A bound from hypervirial identities for a quadratic-plus-quartic potential in three dimensions

(a) A particle in three dimensions has H = −∇² + V with V = 4r⁴ + 4r² (ħ²/2m = 1). E₀ is its lowest energy with angular momentum ℓ = 1. Bound E₀ from below using only the relations between the moments of an eigenstate.
(b) As in (a), with ℓ = 2.
(c) As in (a), with ℓ = 3.

Bounds are rounded outwards (lower ones down, upper ones up). Gaps and percentages come from the rounded numbers as printed.

(a) Writing ψ = rYf(r), with Y a spherical harmonic, makes f a radial function in 5 dimensions, with ∇²f = f″ + 4f′/r and weight r⁴.

In an eigenstate the commutator of H with rⁿ⁺¹ d/dr averages to zero. Eliminating f′² by the equation of motion leaves E⟨rⁿ⟩ = ⟨rⁿV + rⁿ⁺¹V′/(2n + 2)⟩ − (n(n − 3)(n + 3)/(4(n + 1)))⟨rⁿ⁻²⟩. A combination of these reads E⟨w⟩ = ⟨wU⟩, and if its weight w(r) is positive then E ≥ inf U.

Here
  n = 2: E⟨r²⟩ = ⟨20r⁶/3 + 16r⁴/3 + 5/6⟩
The weight w = r² gives wU = 20r⁶/3 + 16r⁴/3 + 5/6, and
  r²(U − 223/45) = 20r⁶/3 + 16r⁴/3 − 223r²/45 + 5/6 = (r² − 3/10)²(20r²/3 + 250/27) + 2r⁴/27 ≥ 0
so E₀ ≥ 223/45 > 4.955.

Add
  n = 4: E⟨r⁴⟩ = ⟨28r⁸/5 + 24r⁶/5 − 7r²/5⟩
  n = 6: E⟨r⁶⟩ = ⟨36r¹⁰/7 + 32r⁸/7 − 81r⁴/14⟩
The weight w = r⁶ − 3r⁴ + 5r²/2 = r²(r² − 3/2)² + r²/4 gives wU = 36r¹⁰/7 − 428r⁸/35 + 34r⁶/15 + 317r⁴/42 + 21r²/5 + 25/12, and
  r²(2r⁴ − 6r² + 5)(U − 23/3) = 72r¹⁰/7 − 856r⁸/35 − 54r⁶/5 + 1283r⁴/21 − 449r²/15 + 25/6 = (r² − 3/10)²[(72/7)r²(r² − 3/2)² + (88/7)(r² − 15/8)² + 4r²/81 + 3175/1512] + 17768r⁶/14175 + 363r⁴/175 ≥ 0
so E₀ ≥ 23/3 > 7.666.

Upper bound. The mean energy of any trial state is at least E₀. The state f = e^(−ar²/2) has ⟨rⁿ⁺²⟩/⟨rⁿ⟩ = (n + 5)/(2a), and kinetic energy 5a/2. So ⟨H⟩ = 5a/2 + 35/a² + 10/a, which has a minimum near a = 3.47, and a = 7/2 gives E₀ ≤ 35/4 + 20/7 + 20/7 = 405/28 < 14.465.

So 7.666 ≤ E₀ ≤ 14.465, a gap of 47% of the height above the bottom of the well. Numerically (uncertified) E₀ ≈ 14.4073. On the same scale the lower bounds 4.955 and 7.666 miss it by 66% and 47%, and the upper by 0.40%.

(b) Writing ψ = r²Yf(r), with Y a spherical harmonic, makes f a radial function in 7 dimensions, with ∇²f = f″ + 6f′/r and weight r⁶.

Eliminating f′² by the equation of motion leaves E⟨rⁿ⟩ = ⟨rⁿV + rⁿ⁺¹V′/(2n + 2)⟩ − (n(n − 5)(n + 5)/(4(n + 1)))⟨rⁿ⁻²⟩.

Here
  n = 2: E⟨r²⟩ = ⟨20r⁶/3 + 16r⁴/3 + 7/2⟩
The weight w = r² gives wU = 20r⁶/3 + 16r⁴/3 + 7/2, and
  r²(U − 31/3) = 20r⁶/3 + 16r⁴/3 − 31r²/3 + 7/2 = (r² − 1/2)²(20r²/3 + 12) + 1/2 ≥ 0
so E₀ ≥ 31/3 > 10.3.

Add
  n = 4: E⟨r⁴⟩ = ⟨28r⁸/5 + 24r⁶/5 + 9r²/5⟩
  n = 6: E⟨r⁶⟩ = ⟨36r¹⁰/7 + 32r⁸/7 − 33r⁴/14⟩
The weight w = r⁶ − 3r⁴ + 5r²/2 = r²(r² − 3/2)² + r²/4 gives wU = 36r¹⁰/7 − 428r⁸/35 + 34r⁶/15 + 461r⁴/42 − 27r²/5 + 35/4, and
  r²(2r⁴ − 6r² + 5)(U − 67/5) = 72r¹⁰/7 − 856r⁸/35 − 334r⁶/15 + 10747r⁴/105 − 389r²/5 + 35/2 = (r² − 1/2)²[(r² − 2)²(72r²/7 + 384/35) + 16(r² − 17/15)² + 101/225] + 2(r² − 83/105)² + 1273/44100 ≥ 0
so E₀ ≥ 67/5 = 13.4.

Upper bound. The state f = e^(−ar²/2) has ⟨rⁿ⁺²⟩/⟨rⁿ⟩ = (n + 7)/(2a), and kinetic energy 7a/2. So ⟨H⟩ = 7a/2 + 63/a² + 14/a, which has a minimum near a = 3.70, and a = 7/2 gives E₀ ≤ 49/4 + 36/7 + 4 = 599/28 < 21.4.

So 13.4 ≤ E₀ ≤ 21.4, a gap of 38% of the height above the bottom of the well. Numerically (uncertified) E₀ ≈ 21.26. On the same scale the lower bounds 10.3 and 13.4 miss it by 52% and 37%, and the upper by 0.66%.

(c) Writing ψ = r³Yf(r), with Y a spherical harmonic, makes f a radial function in 9 dimensions, with ∇²f = f″ + 8f′/r and weight r⁸.

Eliminating f′² by the equation of motion leaves E⟨rⁿ⟩ = ⟨rⁿV + rⁿ⁺¹V′/(2n + 2)⟩ − (n(n − 7)(n + 7)/(4(n + 1)))⟨rⁿ⁻²⟩.

Here
  n = 2: E⟨r²⟩ = ⟨20r⁶/3 + 16r⁴/3 + 15/2⟩
The weight w = r² gives wU = 20r⁶/3 + 16r⁴/3 + 15/2, and
  r²(U − 53/3) = 20r⁶/3 + 16r⁴/3 − 53r²/3 + 15/2 = (r² − 7/10)²(20r²/3 + 38/3) + 2(r² − 4/5)² + 1/75 ≥ 0
so E₀ ≥ 53/3 > 17.6.

Upper bound. The state f = e^(−ar²/2) has ⟨rⁿ⁺²⟩/⟨rⁿ⟩ = (n + 9)/(2a), and kinetic energy 9a/2. So ⟨H⟩ = 9a/2 + 99/a² + 18/a, which has a minimum near a = 3.91, and a = 4 gives E₀ ≤ 18 + 99/16 + 9/2 = 459/16 < 28.7.

So 17.6 ≤ E₀ ≤ 28.7, a gap of 39% of the height above the bottom of the well. Numerically (uncertified) E₀ ≈ 28.59. On the same scale the lower bound misses it by 38%, and the upper by 0.38%.